Extinction rate of a population with infection, infection at distance 2 and pair reproduction

Each site of an infinite chain is empty (0) or holds a particle (1). Strings of adjacent sites change as follows, with * for any site, which stays as it is:
1 → 0 at rate 1
10 → 11 and 01 → 11 at rate 1.5 each
1*0 → 1*1 and 0*1 → 1*1 at rate 1 each
110 → 111 and 011 → 111 at rate 1 each
Bound the gap α above the empty state: the supremum of the rates at which the mean particle number decays exponentially from every finite start.

Bounds are rounded outwards (lower ones down, upper ones up).

Let [w] count the occurrences of a pattern w, with * for any site, and let a prime denote the expected rate of change. Empty sites can be eliminated, as in [10] = [1] − [11]. Then
[1]′ = 4[1] − [11] − 2[1*1] − 2[111]
[11]′ = 3[1] − [11] + 3[1*1] − 7[111] + 2[1**1] − 2[1111]
[1*1]′ = 2[1] + 5[11] − 4[1*1] − 5[111] + 3[1**1] − 1.5[1*11] − 1.5[11*1] + 2[1***1] + [1**11] − 2[1*1*1] − [1*111] + [11**1] − [111*1]
[111]′ = 7[11] + 3[1*1] − 13[111] + 3.5[1*11] + 3.5[11*1] − 7[1111] + [1**11] − [1*111] + [11**1] + 2[11*11] − [111*1] − 2[11111]

Lower bounds. These equations need not close. It is enough to find a combination F, at least a multiple of the particle number, with F′ ≤ −γF in every finite configuration; then α ≥ γ.
- F = [1] has F′ = 4[1] − [11] − 2[1*1] − 2[111]. On the configurations 1, 11, 101, 111, 1001, 1011, 1101, 1111, −F′/F is −4.00, −3.50, −3.00, −2.00, −4.00, −3.00, −3.00, −1.25. In general −F′ + 4F = [11] + 2[101] + 4[111] ≥ 0, which does not show decay.
- F = 4[1] − 3[11] = [1] + 3[01] has F′ = 7[1] − [11] − 17[1*1] + 13[111] − 6[1**1] + 6[1111]. On the configurations 1, 11, 101, 111, 1001, 1011, 1101, 1111, −F′/F is −1.75, −2.60, 0.38, −2.50, −1.00, 0.33, 0.33, −2.43. In general −F′ + 2.6F = 20.4[101] + 0.6[111] + 3.4[0010] + 6[1001] + 2.6[1011] + 6[1101] ≥ 0, which does not show decay.
- F = 100[1] − 84[11] − 69[1*1] + 65[111] = 12[1] + 19[01] + 69[001] + 4[011] has F′ = 10[1] + 94[11] + 19[1*1] − 112[111] − 375[1**1] + 331[1*11] + 331[11*1] − 287[1111] − 138[1***1] − 4[1**11] + 138[1*1*1] + 4[1*111] − 4[11**1] + 130[11*11] + 4[111*1] − 130[11111]. On the configurations 1, 11, 101, 111, 1001, 1011, 1101, 1111, −F′/F is −0.10, −0.98, −0.30, −0.98, 1.78, −0.67, −0.67, −0.97. In general −F′ + 0.99F = 0.42[1] + 0.58[010] + 0.69[101] + 0.46[111] + 463[1001] + 44[00010] + 44[01000] + 138[10001] + 98[10011] + 98[11001] + 16[11011] ≥ 0, which does not show decay.

Upper bounds. Ending the process once its particles span more than 3 sites only speeds the decay. The shapes 1, 11, 101, 111 then have the generator G = [[−6,3,2,0], [2,−11,0,7], [2,0,−10,3], [0,2,1,−12]]. The vector f = (32, 14, 13, 5) has −Gf = (124, 55, 51, 19) ≤ 3.93f, so α ≤ 3.93. Widths 2, 4, 6, 9, 12 with f optimized give 5.01, 3.43, 2.80, 2.33, 2.10 (the last in 4 s).

An F with F′ ≥ −γF likewise gives α ≤ γ. Linear programs over the patterns up to each length, verified in integers, give:
length | α ≥ | α ≤ | seconds
1 | fails (≈ −4.0) | 1.00 | 0.2
2 | fails (≈ −2.5) | 0.355 | 0.2
3 | fails (≈ −0.96) | 0.0904 | 0.2
4 | fails (≈ −0.56) | 0.0385 | 0.2
5 | fails (≈ −0.33) | 0.0159 | 0.3
6 | fails (≈ −0.21) | 0.00712 | 0.7
8 | fails (≈ −0.094) | 0.00153 | 12

So α ≤ 0.00153, and none of these lower bounds is positive.